# Selected configuration interaction with a rigorous bound on everything left out: one C–O σ bond and four lone pairs of the cyanate ion with its C–O bond stretched to 1.40 Å

The cyanate ion (CNO⁻, SMILES N#C[O-]), with its C–O bond stretched from 1.21 to 1.40 Å. It lies along z. We keep 10 electrons in 6 localized RHF/6-31G orbitals, and freeze the other 12. Filled in the mean field: 1 = s(O), 2 = sp(N), 3 = px(O), 4 = py(O), 5 = σ(C–O). Empty: 6 = σ*(C–O). The exchange integrals (pq|pq) listed below are rounded up, to keep the repulsion positive.

H = Σ h_pq E_pq + ½ Σ (pq|rs) (E_pq E_rs − δ_qr E_ps), where E_pq = a†_p↑ a_q↑ + a†_p↓ a_q↓. It is defined by these rounded integrals, in millihartree, with h_pq = h_qp and (pq|rs) = (qp|rs) = (rs|pq). Any others are zero.
h11 = −5447, h22 = −2701, h33 = −4896, h44 = −4896, h55 = −5139, h66 = −4342, h12 = −27, h15 = −454, h16 = 134, h25 = −61, h26 = 123, h56 = 825
(11|11) = 831, (11|22) = 169, (11|33) = 695, (11|44) = 695, (11|55) = 528, (11|66) = 592, (22|22) = 746, (22|33) = 192, (22|44) = 192, (22|55) = 238, (22|66) = 237, (33|33) = 699, (33|44) = 632, (33|55) = 569, (33|66) = 596, (44|44) = 699, (44|55) = 569, (44|66) = 596, (55|55) = 748, (55|66) = 703, (66|66) = 713
(12|12) = 1, (13|13) = 122, (14|14) = 122, (15|15) = 31, (16|16) = 66, (23|23) = 3, (24|24) = 3, (25|25) = 2, (26|26) = 5, (34|34) = 34, (35|35) = 45, (36|36) = 30, (45|45) = 45, (46|46) = 30, (56|56) = 188
(11|12) = −3, (11|15) = −1, (11|16) = 60, (11|25) = 14, (11|26) = −24, (11|56) = −176, (22|12) = −1, (22|15) = −2, (22|16) = −22, (22|25) = −5, (22|26) = 39, (22|56) = 41, (33|12) = 2, (33|15) = 41, (33|16) = −15, (33|25) = 13, (33|26) = −22, (33|56) = −151, (44|12) = 2, (44|15) = 41, (44|16) = −15, (44|25) = 13, (44|26) = −22, (44|56) = −151, (55|12) = 6, (55|15) = 48, (55|16) = −83, (55|25) = 11, (55|26) = −22, (55|56) = −35, (66|12) = 4, (66|15) = 37, (66|16) = −60, (66|25) = 12, (66|26) = −22, (66|56) = −73
(12|15) = 2, (12|16) = −4, (13|23) = 1, (13|35) = 41, (13|36) = −21, (14|24) = 1, (14|45) = 41, (14|46) = −21, (15|16) = −36, (15|25) = 3, (15|26) = −3, (15|56) = −35, (16|25) = −1, (16|26) = 1, (16|56) = −9, (23|35) = 1, (23|36) = −2, (24|45) = 1, (24|46) = −2, (25|26) = −1, (25|56) = −11, (26|56) = 10, (35|36) = −24, (45|46) = −24

Proved bounds are rounded outwards, and the gaps between them come from the printed numbers. Means, estimates and other approximate numbers below are rounded one at a time, so a list of them can miss its exact total in the last digit, and one that shows as zero may just be small.

Let E be the lowest energy of 10 electrons with total spin 0. Diagonalizing H among a few configurations gives an upper bound, and second-order perturbation theory estimates what the others add. The aim is to turn that estimate into a lower bound, without using any matrix element between two of the others. Write n1 = E_11, T12 = E_12 + E_21 and so on.

## A cheap bound that depends only on the occupations

Let δn = n − (2, 2, 2, 2, 2, 0), and let X_pq be δn_p for p = q and T_pq for p < q. Let W = ½ Σ (pq|rs) X_pq X_rs, summed over p ≤ q and r ≤ s. Then H − W is a one-electron operator, which is h plus the mean field's Hartree potential, less its Hartree energy and the self-interaction ½ Σ (pr|rq) E_pq:
H − W = −25654 − 197.5 δn1 − 7 δn2 + 211.5 δn3 + 211.5 δn4 − 364.5 δn5 + 590 δn6 − 16 T12 − 260 T15 + 22.5 T16 + 21 T25 + 22 T26 − 22.5 T56
Completing the square on each T in W leaves a screened repulsion between the δn alone. Rounded, with its diagonal lowered until an exact Cholesky factorization shows that W − W′ is a sum of squares, it is
W′ = 274 δn1² + 198 δn2² + 260.5 δn3² + 260.5 δn4² + 253 δn5² + 233.5 δn6² + 350 δn1 δn2 + 514 δn1 δn3 + 514 δn1 δn4 + 466 δn1 δn5 + 474 δn1 δn6 + 335 δn2 δn3 + 335 δn2 δn4 + 365 δn2 δn5 + 352 δn2 δn6 + 456 δn3 δn4 + 443 δn3 δn5 + 452 δn3 δn6 + 443 δn4 δn5 + 452 δn4 δn6 + 476 δn5 δn6
Squaring a_p ± a_q and its adjoint shows that ±T_pq is at most n_p + n_q, at most 4 − n_p − n_q, and so at most 2. Bound each T in H − W by the first of these if the mean field puts fewer than two electrons in p and q, by the second if it puts more, and otherwise by 2. Then H ≥ M, where
M = −25788 + 78.5 δn1 + 30 δn2 + 211.5 δn3 + 211.5 δn4 − 83.5 δn5 + 590 δn6 + W′

From here on, write the occupations in a row, and measure energies from that of the mean-field determinant 222220, which is −25335. M is −453 there, so it is a poor bound by itself. But it is positive for most occupations, and only three of the 21 ways to occupy the orbitals with this spin have M ≤ 0:
222220: −453, 222121: −32.5, 221221: −32.5

## Completing the square on the coupling

Let P project on some chosen occupations, with all their spin couplings, and Q on the rest. Take an energy L below the M of all the rest, and let D = Q (M − L) Q and C = Q H P. Then
H − L = (D + C)† D⁻¹ (D + C) + Q (H − M) Q + [P (H − L) P − C† D⁻¹ C].
The first two terms are nonnegative, so E ≥ L whenever the small matrix in brackets is. That matrix is second-order perturbation theory, with M in its denominators in place of the true energies. In each round below, the matrix in brackets was checked to be positive in exact arithmetic, and the upper bound, which is the lowest eigenvalue of PHP rounded up, was checked too. We stop if the two bounds differ by less than 1 millihartree plus 12% of the upper bound's size. Start with P as the occupations just listed.

## Round 1

P has three states. The upper bound is 0.0, and the highest L that works is −45.8. The lowest eigenvector x of the matrix in brackets has its main weights of about 1.00 on 222220.
For the main occupations outside P, the table shows the length v of the part of Hx that has them, the mean energy H̄ of that part, and how much it lowers the energy of x in perturbation theory and in the bound. The table has up to ten of them, those for which its last column is largest.

| occupations | v | H̄ | M | v²/(H̄ − L) | v²/(M − L) |
| --- | --- | --- | --- | --- | --- |
| 222211 | 1.4 | 1166 | 231 | 0.0 | 0.0 |
| 222202 | 188.0 | 2011 | 936 | 17.2 | 36.0 |
| 222022 | 30.0 | 1112 | 472 | 0.8 | 1.7 |
| 220222 | 30.0 | 1112 | 472 | 0.8 | 1.7 |
| 212221 | 1.4 | 942 | 186.5 | 0.0 | 0.0 |
| 212212 | 14.1 | 1928 | 874.5 | 0.1 | 0.2 |
| 202222 | 5.0 | 2859 | 985 | 0.0 | 0.0 |
| 122221 | 1.4 | 1045 | 92 | 0.0 | 0.0 |
| 122212 | 12.7 | 1934 | 759 | 0.1 | 0.2 |
| 022222 | 66.0 | 2318 | 704 | 1.8 | 5.8 |

Summed over everything outside P, with unrounded values, the energy of x is lowered by about 20.8 in perturbation theory and by 45.8 in the bound.
In the table, the difference is largest for 222202 and 022222, so move those into P.

## Round 2

P has five states. The upper bound is −19.1, and the highest L that works is −26.9. The lowest eigenvector x of the matrix in brackets has its main weights of about 0.99 on 222220.

| occupations | v | H̄ | M | v²/(H̄ − L) | v²/(M − L) |
| --- | --- | --- | --- | --- | --- |
| 222211 | 5.2 | 1166 | 231 | 0.0 | 0.1 |
| 222022 | 20.5 | 1112 | 472 | 0.4 | 0.8 |
| 220222 | 20.5 | 1112 | 472 | 0.4 | 0.8 |
| 212221 | 0.5 | 942 | 186.5 | 0.0 | 0.0 |
| 212212 | 17.6 | 1928 | 874.5 | 0.2 | 0.3 |
| 202222 | 4.7 | 2859 | 985 | 0.0 | 0.0 |
| 122221 | 2.2 | 1045 | 92 | 0.0 | 0.0 |
| 122212 | 70.1 | 1934 | 759 | 2.5 | 6.3 |
| 112222 | 0.6 | 1970 | 722.5 | 0.0 | 0.0 |

Summed over everything outside P, with unrounded values, the energy of x is lowered by about 3.4 in perturbation theory and by 8.4 in the bound.
In the table, the difference is largest for 122212, so move that into P.

## Round 3

P has six states. The upper bound is −21.0, and the highest L that works is −24.4. The lowest eigenvector x of the matrix in brackets has its main weights of about 0.99 on 222220.

Summed over everything outside P, with unrounded values, the energy of x is lowered by about 1.3 in perturbation theory and by 3.4 in the bound.
The two bounds are now close, so stop here.

## Result

So −25359.4 ≤ E ≤ −25356.0 is proved for this Hamiltonian. The window is 3.4 millihartree wide, against the 21 by which the upper bound lies below the mean-field determinant. Diagonalizing in floating point gives E ≈ −25357.3, which isn't part of the proof.

# The same method for 4 electrons in 5 orbitals of the cation [CH2+]C=[SiH2] with its C2–Si bond stretched to 2.10 Å

The cation C₂H₅Si⁺ (SMILES [CH2+]C=[SiH2], with its heavy atoms numbered from the left), with its C2–Si bond stretched from 1.86 to 2.10 Å. Bond lengths in Å: Si–H7 1.46. We keep 4 electrons in 5 localized RHF/def2-SVP orbitals, and freeze the other 26. Filled in the mean field: 1 = σ(Si–H7), 2 = σ(C2–Si). Empty: 3 = p(Si), 4 = σ*(C2–Si), 5 = σ*(Si–H7). The exchange integrals (pq|pq) listed below are rounded up, to keep the repulsion positive.

H = Σ h_pq E_pq + ½ Σ (pq|rs) (E_pq E_rs − δ_qr E_ps), where E_pq = a†_p↑ a_q↑ + a†_p↓ a_q↓. It is defined by these rounded integrals, in units of 5 millihartree, with h_pq = h_qp and (pq|rs) = (qp|rs) = (rs|pq). Any others are zero.
h11 = −389, h22 = −371, h33 = −286, h44 = −258, h55 = −255, h12 = −14, h14 = 8, h15 = −1, h24 = 8, h25 = −9, h45 = 17
(11|11) = 119, (11|22) = 53, (11|33) = 65, (11|44) = 55, (11|55) = 102, (22|22) = 109, (22|33) = 63, (22|44) = 95, (22|55) = 56, (33|33) = 72, (33|44) = 62, (33|55) = 64, (44|44) = 92, (44|55) = 57, (55|55) = 97
(12|12) = 2, (13|13) = 6, (14|14) = 4, (15|15) = 24, (23|23) = 4, (24|24) = 24, (25|25) = 4, (34|34) = 5, (35|35) = 5, (45|45) = 4
(11|14) = 3, (11|15) = −15, (11|24) = −10, (11|25) = 8, (11|45) = −4, (22|12) = 1, (22|14) = −7, (22|15) = 8, (22|24) = 11, (22|25) = −3, (22|45) = −3, (33|12) = 2, (33|14) = −1, (33|15) = 9, (33|24) = −9, (33|25) = 1, (44|12) = 1, (44|14) = −5, (44|15) = 7, (44|24) = 15, (44|25) = −2, (44|45) = −2, (55|14) = 2, (55|15) = −15, (55|24) = −10, (55|25) = 5, (55|45) = −3
(12|14) = −1, (12|15) = 3, (12|24) = −2, (12|25) = 1, (12|45) = −1, (13|23) = 2, (13|34) = −2, (13|35) = 4, (14|15) = −3, (14|24) = −1, (14|25) = −1, (14|45) = 2, (15|24) = −2, (15|25) = −2, (15|45) = 2, (23|34) = −4, (23|35) = 2, (24|25) = −2, (24|45) = −1, (25|45) = −3, (34|35) = −1

Let E be the lowest energy of 4 electrons with total spin 0.

## A cheap bound that depends only on the occupations

Let δn = n − (2, 2, 0, 0, 0), and let X_pq be δn_p for p = q and T_pq for p < q. Let W = ½ Σ (pq|rs) X_pq X_rs, summed over p ≤ q and r ≤ s. Then H − W is a one-electron operator, which is h plus the mean field's Hartree potential, less its Hartree energy and the self-interaction ½ Σ (pr|rq) E_pq:
H − W = −1150 − 122.5 δn1 − 118.5 δn2 − 76 δn3 − 22.5 δn4 − 6 δn5 − 12 T12 + 2 T14 − 3.5 T15 + T24 − 2 T25 + 8.5 T45
Completing the square on each T in W leaves a screened repulsion between the δn alone. Rounded, with its diagonal lowered until an exact Cholesky factorization shows that W − W′ is a sum of squares, it is
W′ = 46 δn1² + 42 δn2² + 32 δn3² + 37 δn4² + 39.5 δn5² + 72 δn1 δn2 + 65 δn1 δn3 + 70 δn1 δn4 + 83 δn1 δn5 + 64 δn2 δn3 + 77 δn2 δn4 + 68 δn2 δn5 + 65 δn3 δn4 + 65 δn3 δn5 + 69 δn4 δn5
Squaring a_p ± a_q and its adjoint shows that ±T_pq is at most n_p + n_q, at most 4 − n_p − n_q, and so at most 2. Bound each T in H − W by the first of these if the mean field puts fewer than two electrons in p and q, by the second if it puts more, and otherwise by 2. Then H ≥ M, where
M = −1167 − 110.5 δn1 − 106.5 δn2 − 76 δn3 − 31 δn4 − 14.5 δn5 + W′

From here on, write the occupations in a row, and measure energies from that of the mean-field determinant 22000, which is −1084. M is −83 there, so it is a poor bound by itself. But it is positive for most occupations, and only four of the 45 ways to occupy the orbitals with this spin have M ≤ 0:
22000: −83, 21100: −42.5, 21010: −5.5, 12100: −35.5

## Completing the square on the coupling

In each round below, the matrix in brackets was checked to be positive in exact arithmetic, and the upper bound, which is the lowest eigenvalue of PHP rounded up, was checked too. Start with P as the occupations just listed.

## Round 1

P has four states. The upper bound is 0.00, and the highest L that works is −13.18. The lowest eigenvector x of the matrix in brackets has its main weights of about 1.00 on 22000.

| occupations | v | H̄ | M | v²/(H̄ − L) | v²/(M − L) |
| --- | --- | --- | --- | --- | --- |
| 20200 | 3.98 | 173.0 | 18 | 0.09 | 0.51 |
| 20020 | 24.02 | 213.0 | 76 | 2.55 | 6.47 |
| 20002 | 3.99 | 372.0 | 155 | 0.04 | 0.09 |
| 12010 | 1.38 | 133.0 | 9.5 | 0.01 | 0.08 |
| 11200 | 2.82 | 125.0 | 12 | 0.06 | 0.32 |
| 11011 | 3.47 | 248.2 | 96 | 0.05 | 0.11 |
| 02200 | 6.00 | 195.0 | 38 | 0.17 | 0.70 |
| 02020 | 4.00 | 359.0 | 128 | 0.04 | 0.11 |
| 02011 | 4.25 | 273.0 | 116 | 0.06 | 0.14 |
| 02002 | 24.00 | 254.0 | 119 | 2.16 | 4.36 |

Summed over everything outside P, with unrounded values, the energy of x is lowered by about 5.32 in perturbation theory and by 13.17 in the bound.
In the table, the difference is largest for 20020 and 02002, so move those into P.

## Round 2

P has six states. The upper bound is −4.87, and the highest L that works is −7.79. The lowest eigenvector x of the matrix in brackets has its main weights of about 0.98 on 22000.

| occupations | v | H̄ | M | v²/(H̄ − L) | v²/(M − L) |
| --- | --- | --- | --- | --- | --- |
| 21001 | 1.90 | 143.0 | 22.5 | 0.02 | 0.12 |
| 20200 | 3.44 | 173.0 | 18 | 0.07 | 0.46 |
| 20011 | 4.40 | 259.0 | 108 | 0.07 | 0.17 |
| 12010 | 2.07 | 133.0 | 9.5 | 0.03 | 0.25 |
| 11200 | 2.81 | 125.0 | 12 | 0.06 | 0.40 |
| 11020 | 3.17 | 227.0 | 86 | 0.04 | 0.11 |
| 11011 | 3.11 | 231.5 | 96 | 0.04 | 0.09 |
| 11002 | 4.31 | 254.0 | 121 | 0.07 | 0.14 |
| 02200 | 5.45 | 195.0 | 38 | 0.15 | 0.65 |
| 02011 | 5.53 | 273.0 | 116 | 0.11 | 0.25 |

Summed over everything outside P, with unrounded values, the energy of x is lowered by about 0.79 in perturbation theory and by 2.95 in the bound.
In the table, the difference is largest for 20200, 12010, 11200, 02200 and 02011, so move those into P.

## Round 3

P has eleven states. The upper bound is −5.23, and the highest L that works is −6.23. The lowest eigenvector x of the matrix in brackets has its main weights of about 0.98 on 22000.

| occupations | v | H̄ | M | v²/(H̄ − L) | v²/(M − L) |
| --- | --- | --- | --- | --- | --- |
| 21001 | 1.92 | 143.0 | 22.5 | 0.02 | 0.13 |
| 20011 | 4.35 | 259.0 | 108 | 0.07 | 0.17 |
| 20002 | 3.19 | 372.0 | 155 | 0.03 | 0.06 |
| 12001 | 1.49 | 145.0 | 15.5 | 0.01 | 0.10 |
| 11020 | 3.29 | 227.0 | 86 | 0.05 | 0.12 |
| 11011 | 2.81 | 235.4 | 96 | 0.03 | 0.08 |
| 11002 | 4.34 | 254.0 | 121 | 0.07 | 0.15 |
| 02020 | 3.54 | 359.0 | 128 | 0.03 | 0.09 |
| 01201 | 1.20 | 263.0 | 123.5 | 0.01 | 0.01 |
| 00022 | 4.99 | 467.0 | 290 | 0.05 | 0.08 |

Summed over everything outside P, with unrounded values, the energy of x is lowered by about 0.40 in perturbation theory and by 1.02 in the bound.
In the table, the difference is largest for 21001, 20011, 20002, 12001, 11020, 11011, 11002, 02020 and 00022, so move those into P.

## Round 4

P has 21 states. The upper bound is −5.58, and the highest L that works is −5.64. The lowest eigenvector x of the matrix in brackets has its main weights of about 0.98 on 22000.

Summed over everything outside P, with unrounded values, the energy of x is lowered by about 0.03 in perturbation theory and by 0.06 in the bound.
The two bounds are now close, so stop here.

## Result

So −1089.64 ≤ E ≤ −1089.58 is proved for this Hamiltonian. The window is 0.06 wide (about 0.30 millihartree), against the 5.58 by which the upper bound lies below the mean-field determinant. Diagonalizing in floating point gives E ≈ −1089.61, which isn't part of the proof.

# The same method for one C–N σ and one π bond and one lone pair of the cyanate ion

The cyanate ion (CNO⁻, SMILES N#C[O-]). Bond lengths in Å: N–C 1.17. We keep 6 electrons in 6 localized RHF/6-31G* orbitals, and freeze the other 16. Filled in the mean field: 1 = σ(N–C), 2 = sp(N), 3 = π(N–C). Empty: 4 = π*(N–C), 5 = σ*(N–C), 6 = outer sp(N). Outer orbitals lie beyond the valence shells. The exchange integrals (pq|pq) listed below are rounded up, to keep the repulsion positive.

H = Σ h_pq E_pq + ½ Σ (pq|rs) (E_pq E_rs − δ_qr E_ps), where E_pq = a†_p↑ a_q↑ + a†_p↓ a_q↓. It is defined by these rounded integrals, in millihartree, with h_pq = h_qp and (pq|rs) = (qp|rs) = (rs|pq). Any others are zero.
h11 = −3825, h22 = −3007, h33 = −2817, h44 = −2135, h55 = −2093, h66 = −1576, h12 = −141, h15 = −359, h16 = 35, h25 = −75, h26 = 567, h34 = −359, h56 = −92
(11|11) = 845, (11|22) = 492, (11|33) = 600, (11|44) = 552, (11|55) = 767, (11|66) = 435, (22|22) = 737, (22|33) = 502, (22|44) = 437, (22|55) = 527, (22|66) = 625, (33|33) = 543, (33|44) = 495, (33|55) = 582, (33|66) = 442, (44|44) = 529, (44|55) = 560, (44|66) = 387, (55|55) = 756, (55|66) = 467, (66|66) = 564
(12|12) = 17, (13|13) = 87, (14|14) = 29, (15|15) = 154, (16|16) = 6, (23|23) = 49, (24|24) = 45, (25|25) = 34, (26|26) = 138, (34|34) = 129, (35|35) = 36, (36|36) = 18, (45|45) = 47, (46|46) = 16, (56|56) = 24
(11|12) = −35, (11|15) = 45, (11|16) = −17, (11|25) = 58, (11|26) = −96, (11|34) = 20, (11|56) = 69, (22|12) = 27, (22|15) = 108, (22|16) = −5, (22|25) = −50, (22|26) = −184, (22|34) = 152, (22|56) = 43, (33|12) = 2, (33|15) = 50, (33|16) = −11, (33|25) = 28, (33|26) = −99, (33|34) = 54, (33|56) = 39, (44|12) = −13, (44|15) = −6, (44|16) = −16, (44|25) = 35, (44|26) = −86, (44|34) = −15, (44|56) = 46, (55|12) = −25, (55|15) = 54, (55|16) = −16, (55|25) = 42, (55|26) = −120, (55|34) = 31, (55|56) = 74, (66|12) = 19, (66|15) = 91, (66|16) = −2, (66|25) = −44, (66|26) = −141, (66|34) = 123, (66|56) = 34
(12|15) = 29, (12|16) = 2, (12|25) = −5, (12|26) = −11, (12|34) = 31, (12|56) = −9, (13|14) = −4, (13|23) = 28, (13|24) = 38, (13|35) = 7, (13|36) = −5, (13|45) = 57, (13|46) = −6, (14|23) = 18, (14|24) = 6, (14|35) = 30, (14|36) = −4, (14|45) = −9, (14|46) = −9, (15|16) = 13, (15|25) = −23, (15|26) = −57, (15|34) = 107, (15|56) = 1, (16|25) = −6, (16|26) = 1, (16|34) = 5, (23|24) = 43, (23|35) = 18, (23|36) = −9, (23|45) = 13, (23|46) = −17, (24|35) = 8, (24|36) = −12, (24|45) = 23, (24|46) = −16, (25|26) = 18, (25|34) = −25, (26|34) = −64, (26|56) = −39, (34|56) = −3, (35|36) = −6, (35|46) = −9, (36|45) = −6, (36|46) = 14, (45|46) = −3

Let E be the lowest energy of 6 electrons with total spin 0.

## A cheap bound that depends only on the occupations

Let δn = n − (2, 2, 2, 0, 0, 0), and let X_pq be δn_p for p = q and T_pq for p < q. Let W = ½ Σ (pq|rs) X_pq X_rs, summed over p ≤ q and r ≤ s. Then H − W is a one-electron operator, which is h plus the mean field's Hartree potential, less its Hartree energy and the self-interaction ½ Σ (pr|rq) E_pq:
H − W = −11692 − 520 δn1 − 55 δn2 + 42 δn3 + 435.5 δn4 + 1133.5 δn5 + 1045 δn6 − 155 T12 + T15 − 9.5 T16 − 14.5 T25 − 17 T26 + 47 T34 + 145 T56
Completing the square on each T in W leaves a screened repulsion between the δn alone. Rounded, with its diagonal lowered until an exact Cholesky factorization shows that W − W′ is a sum of squares, it is
W′ = 206 δn1² + 197 δn2² + 192 δn3² + 183.5 δn4² + 182 δn5² + 175 δn6² + 384 δn1 δn2 + 377 δn1 δn3 + 340 δn1 δn4 + 373 δn1 δn5 + 350 δn1 δn6 + 364 δn2 δn3 + 349 δn2 δn4 + 364 δn2 δn5 + 357 δn2 δn6 + 359 δn3 δn4 + 357 δn3 δn5 + 339 δn3 δn6 + 341 δn4 δn5 + 328 δn4 δn6 + 341 δn5 δn6
Squaring a_p ± a_q and its adjoint shows that ±T_pq is at most n_p + n_q, at most 4 − n_p − n_q, and so at most 2. Bound each T in H − W by the first of these if the mean field puts fewer than two electrons in p and q, by the second if it puts more, and otherwise by 2. Then H ≥ M, where
M = −11870 − 365 δn1 + 100 δn2 + 42 δn3 + 435.5 δn4 + 988.5 δn5 + 900 δn6 + W′

From here on, write the occupations in a row, and measure energies from that of the mean-field determinant 222000, which is −11103. M is −767 there, so it is a poor bound by itself. But it is positive for most occupations, and only three of the 141 ways to occupy the orbitals with this spin have M ≤ 0:
222000: −767, 221100: −357, 212100: −400

## Completing the square on the coupling

In each round below, the matrix in brackets was checked to be positive in exact arithmetic, and the upper bound, which is the lowest eigenvalue of PHP rounded up, was checked too. Start with P as the occupations just listed.

## Round 1

P has three states. The upper bound is 0.0, and the highest L that works is −180.0. The lowest eigenvector x of the matrix in brackets has its main weights of about 0.98 on 222000 and 0.02 on 221100.

| occupations | v | H̄ | M | v²/(H̄ − L) | v²/(M − L) |
| --- | --- | --- | --- | --- | --- |
| 220200 | 141.1 | 1022 | 86 | 16.6 | 74.8 |
| 220020 | 35.7 | 2325 | 1194 | 0.5 | 0.9 |
| 212001 | 15.1 | 1265 | 48 | 0.2 | 1.0 |
| 211110 | 59.7 | 1946 | 545.5 | 1.7 | 4.9 |
| 211101 | 119.7 | 1863 | 462 | 7.0 | 22.3 |
| 202200 | 52.9 | 1564 | 30 | 1.6 | 13.3 |
| 202002 | 136.7 | 2305 | 893 | 7.5 | 17.4 |
| 121110 | 199.0 | 2471 | 1032.5 | 14.9 | 32.7 |
| 112011 | 107.5 | 3133 | 1427.5 | 3.5 | 7.2 |
| 022020 | 152.6 | 3511 | 2000 | 6.3 | 10.7 |

Summed over everything outside P, with unrounded values, the energy of x is lowered by about 62.4 in perturbation theory and by 191.0 in the bound.
In the table, the difference is largest for 220200, 211101, 202200 and 121110, so move those into P.

## Round 2

P has nine states. The upper bound is −35.2, and the highest L that works is −81.9. The lowest eigenvector x of the matrix in brackets has its main weights of about 1.00 on 212100.
So L is now limited by a state that is unlike the mean field. What lowers it most is its coupling to 211200, whose M is 114.9 above L.

| occupations | v | H̄ | M | v²/(H̄ − L) | v²/(M − L) |
| --- | --- | --- | --- | --- | --- |
| 211200 | 210.0 | 1204 | 33 | 34.3 | 383.8 |
| 202110 | 108.0 | 2256 | 525.5 | 5.0 | 19.2 |
| 202101 | 82.0 | 1791 | 431 | 3.6 | 13.1 |
| 201201 | 40.0 | 2370 | 868 | 0.7 | 1.7 |
| 122100 | 198.0 | 1036 | 83 | 35.1 | 237.7 |
| 121200 | 49.0 | 1646 | 538 | 1.4 | 3.9 |
| 112110 | 158.5 | 2479 | 989.5 | 9.8 | 23.4 |
| 111210 | 135.2 | 3058 | 1443.5 | 5.8 | 12.0 |
| 102111 | 76.7 | 3634 | 1831.5 | 1.6 | 3.1 |
| 012120 | 154.0 | 4087 | 2409 | 5.7 | 9.5 |

Summed over everything outside P, with unrounded values, the energy of x is lowered by about 105.1 in perturbation theory and by 712.6 in the bound.
In the table, the difference is largest for 211200 and 122100, so move those into P.

## Round 3

P has eleven states. The upper bound is −35.2, and the highest L that works is −79.7. The lowest eigenvector x of the matrix in brackets has its main weights of about 0.98 on 222000.

| occupations | v | H̄ | M | v²/(H̄ − L) | v²/(M − L) |
| --- | --- | --- | --- | --- | --- |
| 220020 | 37.9 | 2325 | 1194 | 0.6 | 1.1 |
| 211110 | 56.4 | 1949 | 545.5 | 1.6 | 5.1 |
| 202020 | 32.5 | 3019 | 1070 | 0.3 | 0.9 |
| 202011 | 23.6 | 2493 | 965.5 | 0.2 | 0.5 |
| 202002 | 133.3 | 2305 | 893 | 7.5 | 18.3 |
| 112020 | 28.8 | 2983 | 1516 | 0.3 | 0.5 |
| 112011 | 95.5 | 3130 | 1427.5 | 2.8 | 6.1 |
| 022200 | 26.1 | 2284 | 1032 | 0.3 | 0.6 |
| 022020 | 145.3 | 3511 | 2000 | 5.9 | 10.2 |
| 020220 | 29.9 | 4499 | 2937 | 0.2 | 0.3 |

Summed over everything outside P, with unrounded values, the energy of x is lowered by about 20.5 in perturbation theory and by 45.2 in the bound.
In the table, the difference is largest for 211110, 202002, 112011 and 022020, so move those into P.

## Round 4

P has 17 states. The upper bound is −52.0, and the highest L that works is −58.2. The lowest eigenvector x of the matrix in brackets has its main weights of about 0.97 on 222000.

Summed over everything outside P, with unrounded values, the energy of x is lowered by about 3.0 in perturbation theory and by 6.2 in the bound.
The two bounds are now close, so stop here.

## Result

So −11161.2 ≤ E ≤ −11155.0 is proved for this Hamiltonian. The window is 6.2 millihartree wide, against the 52 by which the upper bound lies below the mean-field determinant. Diagonalizing in floating point gives E ≈ −11158.1, which isn't part of the proof.